An interlayer exciton in a magnetic field

The carriers' planes are d = 1 apart, so v = 1/√(r² + 1). In excitonic units the relative motion in the continuum plane has H = −½∇² + V, with V = −v + 0.125r² for equal masses and zero pseudomomentum in a field B = 1. Enclose E, the second level with angular momentum m = 1.

Bounds are rounded outwards (lower ones down, upper ones up), and coefficients so as to lower each tangent and raise the parabola. Gaps and percentages come from the printed numbers.

On radial functions, with measure r dr, H = −½(d²/dr² + (1/r)d/dr) + 0.5/r² + V. Near 0, v ≈ 1 − 0.5r², and far out v ≈ 1/r − 0.5/r³. Since V ≥ −1/r, the Coulomb level with one node, n = 5/2, gives E ≥ −1²/(2·2.5²) = −2/25. V is convex in 1/r, so it lies above its tangent at r = 2.1, 1.574 − 3.052/r. Hence E ≥ 1.574 − 3.052²/(2·2.5²) ≥ 0.828. V is concave in r², so it lies below the parabola −0.5 + 0.146r² that touches at r = 2.7. Its frequency is ω = √0.292, so E ≤ −0.5 + 4ω ≤ 1.662.

Some values, each from the unrounded v:
r | r·v | V | tangent | parabola
0.07 | 0.0698 | −0.997 | −42.0 | −0.499
0.2 | 0.196 | −0.976 | −13.7 | −0.494
0.6 | 0.514 | −0.812 | −3.51 | −0.447
1 | 0.707 | −0.582 | −1.48 | −0.354
2 | 0.894 | 0.0528 | 0.0480 | 0.0840
4 | 0.970 | 1.76 | 0.811 | 1.84
6 | 0.986 | 4.34 | 1.07 | 4.76
10 | 0.995 | 12.4 | 1.27 | 14.1

Temple's E ≥ ⟨H⟩ − variance/(ρ − ⟨H⟩) needs a floor ρ under all but two levels of m = 1. The tangent at r = 2.6, with n = 7/2, gives 2.488 − 5.208²/(2·3.5²) ≥ 1.38, which is below E. Counting nodes in a staircase below V gives ρ = 2.58.

Lehmann's and Ritz's bounds from r (1 + αr)exp(−αr), with a geometric sequence of α chosen afresh in each row. The moments (uncertified) are Ritz's, and the variance is that of the mixture with the highest Temple bound. Gaps are relative to the last ⟨v⟩.
functions | first α | ratio | ⟨r⟩ | ⟨v⟩ | variance | lower | upper | gap/⟨v⟩ | seconds, given the α
2 | 1.4 | 1.2 | 2.56 | 0.455 | 0.57 | 1.06 | 1.77 | 1.6 | 0.01
3 | 1.7 | 1.2 | 2.52 | 0.440 | 0.17 | 1.45 | 1.63 | 0.42 | 0.02
4 | 2 | 1.2 | 2.40 | 0.449 | 0.12 | 1.504 | 1.599 | 0.22 | 0.02
6 | 2 | 1.2 | 2.52 | 0.431 | 0.028 | 1.559 | 1.585 | 0.060 | 0.03
9 | 1 | 1.2 | 2.50 | 0.431 | 0.0032 | 1.5718 | 1.5736 | 0.0042 | 0.04
13 | 0.9 | 1.2 | 2.50 | 0.431 | 3.6e-4 | 1.57306 | 1.57324 | 4.2e-4 | 0.06
18 | 1 | 1.2 | 2.50 | 0.431 | 2.4e-5 | 1.573189 | 1.573212 | 5.3e-5 | 0.07

So 1.573189 ≤ E ≤ 1.573212. Half of the variance comes from r < 1.3 with two functions, and from r < 3.9 with 18. Relative to ⟨v⟩, the earlier lower bounds fall short of the best upper one by 384% (Coulomb) and 173% (tangent).

Varying B:
B | tangent | parabola | lower | upper
0.35 | 0.1628 | 0.4882 | 0.40612 | 0.40615
0.7 | 0.507 | 1.1102 | 1.02205 | 1.02214
1 | 0.828 | 1.662 | 1.57318 | 1.57322
1.4 | 1.271 | 2.41 | 2.32378 | 2.32416
2.8 | 2.893 | 5.091 | 5.01611 | 5.01705